Beyond T2 with three-electron density matrices: maleic anhydride (C₄H₂O₃) with C1–O1 at 2 Å, (6e, 6o)

The model geometry is planar C2v, with these bond lengths in Å: C1–O1, C4–O2 1.19; C1–C2, C3–C4 1.49; C1–O3, C4–O3 1.37; C2–C3 1.33; C2–H1, C3–H2 1.07. Angles: O3–C1–C2 107°, O1–C1–C2 130°, H1–C2–C1 122°. From there C1–O1 is set to 2 Å, the pieces moving rigidly. H is the Coulomb Hamiltonian of 6 electrons in the 6 natural orbitals of a ¹A′ CASSCF/6-31G solution, with 22 inner orbitals (19 a′, 3 a″) kept full. This finite model is defined by its integrals in double precision, and its lower bounds say nothing about the continuum.

Orbitals (Cs labels; main atomic weights):
1 (a′): σ(C1–O3); O3 2p 61%, C1 2p 24%
2 (a′): σ(C1–O1); O1 2p 53%, C1 2p 31%
3 (a″): π(C1–O1); O1 2p 62%, C1 2p 32%
4 (a″): π*(C1–O1); C1 2p 48%, O1 2p 38%
5 (a′): σ*(C1–O1); O1 2p 47%, C1 2p 30%
6 (a′): σ*(C1–O3); C1 2p 44%, O3 2p 27%

The determinant Φ with occupations |222000⟩ lies at −376.6971 hartree. E is H's lowest singlet eigenvalue, in millihartree (mEh) from there, and −E will be called the correlation energy. How much of the gap that the two-electron conditions leave do the four three-electron conditions close, and which of them matter?

Energy bounds are rounded outwards (lower ones down, upper ones up). The gaps and percentages that follow come from the printed numbers, except the last sentence's shares, which are rounded to add up to 100%.

⟨H⟩ is linear in the one- and two-electron density matrices (the moments), so its minimum under conditions that every state obeys is a lower bound, here certified in interval arithmetic. The minimizing moments are called the optimum. With annihilators a, occupations n = a†a and their total N, ⟨B†B⟩ ≥ 0 for any linear combination B of monomials aa (D), a†a† (Q) or a†a (G). For aaa (T1) or a†aa (T2), the three-electron terms cancel in ⟨B†B + BB†⟩ ≥ 0. The moments are spin-invariant, and obey the sum rules ⟨X(N − 6)⟩ = ⟨XS_z⟩ = 0 for X = 1 or a†a.

Full CI (95 ¹A′ functions) gives a state Ψ with the leading weights |222000⟩ 0.667, |220200⟩ 0.157, |211110⟩ 0.072, |202020⟩ 0.051, |200220⟩ 0.033, |022002⟩ 0.0061. Ψ proves E ≤ −248.9512 and is numerically exact, so a lower bound's gap to that is its own slack. With two-electron moments alone:
conditions | E ≥ | gap | gap over −E | seconds
DQG | −261.32 | 12.3688 | 5.0% | 0.09
DQG+T1 | −253.53 | 4.5788 | 1.8% | 0.2
DQG+T1+T2 | −251.18 | 2.2288 | 0.90% | 1.0

T1 and T2 each ask only that a sum of two squares be positive. With three-electron moments as further unknowns, each square can be held positive alone: ⟨B†B⟩ ≥ 0 for B of type aaa (D3) and a†a†a† (Q3), which add up to T1, and a†aa (E3) and a†a†a (F3), which add up to T2. The sum rules, now also with X = a†a†aa, tie the 20 electron triples to the 15 pairs. The unknowns grow from 204 to 1,579, and the new conditions are matrices of these sizes, by spatial symmetry.
operators | a′ | a″
D3, Q3, spin 1/2 | 36 | 34
D3, Q3, spin 3/2 | 8 | 12
E3, F3, spin 1/2 | 112 | 104
E3, F3, spin 3/2 | 44 | 46

Each line below adds some of them to DQG+T1+T2. An eigenvalue is the least value of a condition's mean square over B with coefficients of norm 1, and the last column has those below −10⁻⁵ of the conditions left out, at the optimum found. That optimum is uncertified. Its three-electron moments do not enter ⟨H⟩ and need not be unique, so one violated inequality can sometimes be mended at no cost, even where the whole condition cannot.
added | E ≥ | gap over −E | share of the DQG+T1+T2 gap closed | seconds | eigenvalues
D3 and Q3 | −251.11 | 0.87% | 3.1% | 4.1 | E3 −0.013, F3 −0.013
E3 | −249.0232 | 0.029% | 97% | 7.1 | D3 −0.00003, Q3 −0.00058, F3 −0.00072
F3 | −249.0199 | 0.028% | 97% | 7.9 | D3 −0.00048, Q3 −0.00002, E3 −0.00068
E3 and F3 | −248.9756 | 0.0098% | 99% | 10 | –
all four | −248.9733 | 0.0089% | 99.0% | 10 | –

With D3 and Q3, the optimum violates F3, for example on orbitals 2 [σ(C1–O1)], 3 [π(C1–O1)], 4 [π*(C1–O1)] and 5 [σ*(C1–O1)]. Take B₁ = a†₄↑a†₅↑a₂↑, B₂ = a†₂↓a†₄↑a₅↓ and B₃ = a†₃↓a†₄↑a₄↓.
rounded mean of | Ψ | optimum
B₁†B₁ = n₂↑(1−n₄↑)(1−n₅↑) = n₂↑ − n₂↑n₄↑ − n₂↑n₅↑ + n₂↑n₄↑n₅↑ | 0.6742 | 0.6747
B₂†B₂ = (1−n₂↓)(1−n₄↑)n₅↓ | 0.0530 | 0.0609
B₃†B₃ = (1−n₃↓)(1−n₄↑)n₄↓ | 0.0193 | 0.0219
B₁†B₂ = −(1−n₄↑)a†₂↑a†₂↓a₅↓a₅↑ | 0.1872 | 0.1985
B₁†B₃ = (1−n₄↑)a†₂↑a†₃↓a₅↑a₄↓ | 0.1108 | 0.1204
B₂†B₃ = −(1−n₄↑)a†₃↓a†₅↓a₄↓a₂↓ | 0.0309 | 0.0327
For B = 3B₁ − 5B₂ − 8B₃, the last column gives ⟨B†B⟩ = 9×0.6747 + 25×0.0609 + 64×0.0219 − 30×0.1985 − 48×0.1204 + 80×0.0327 = −0.1218, against 0.1656 in Ψ. T2 lets this pass, because the optimum's ⟨BB†⟩ is about 7.1, which makes up for it. Imposing this 3×3 block alone gives E ≥ −251.08, closing 1.4% of the gap of that rung.

The optima can be compared with Ψ. In this selection, n with no arrow counts both spins, and S is an orbital's spin.
rounded mean of | Ψ | all four | DQG+T1+T2 | DQG
n₁ | 1.978 | 1.978 | 1.978 | 1.974
n₂ | 1.747 | 1.747 | 1.742 | 1.758
n₃ | 1.530 | 1.530 | 1.550 | 1.591
n₄ | 0.468 | 0.468 | 0.449 | 0.402
n₅ | 0.256 | 0.256 | 0.260 | 0.251
n₆ | 0.021 | 0.021 | 0.021 | 0.025
a†₄↑a†₄↓a₃↓a₃↑ | −0.368 | −0.367 | −0.357 | −0.358
a†₅↑a†₅↓a₂↓a₂↑ | −0.260 | −0.260 | −0.262 | −0.268
a†₆↑a†₆↓a₁↓a₁↑ | −0.094 | −0.094 | −0.095 | −0.102
S₂·S₃ | −0.055 | −0.055 | −0.057 | −0.048
S₄·S₅ | −0.055 | −0.055 | −0.057 | −0.044

So −248.9733 ≤ E ≤ −248.9512. The three-electron conditions divide the gap by about 2.2288/0.0221 = 101, for 10 times the run time. What is left is the sum of the certificate's squares in Ψ. In the one found, before rounding, E3 holds 52%, F3 holds 43%, Q3 holds 4% and the others 1%.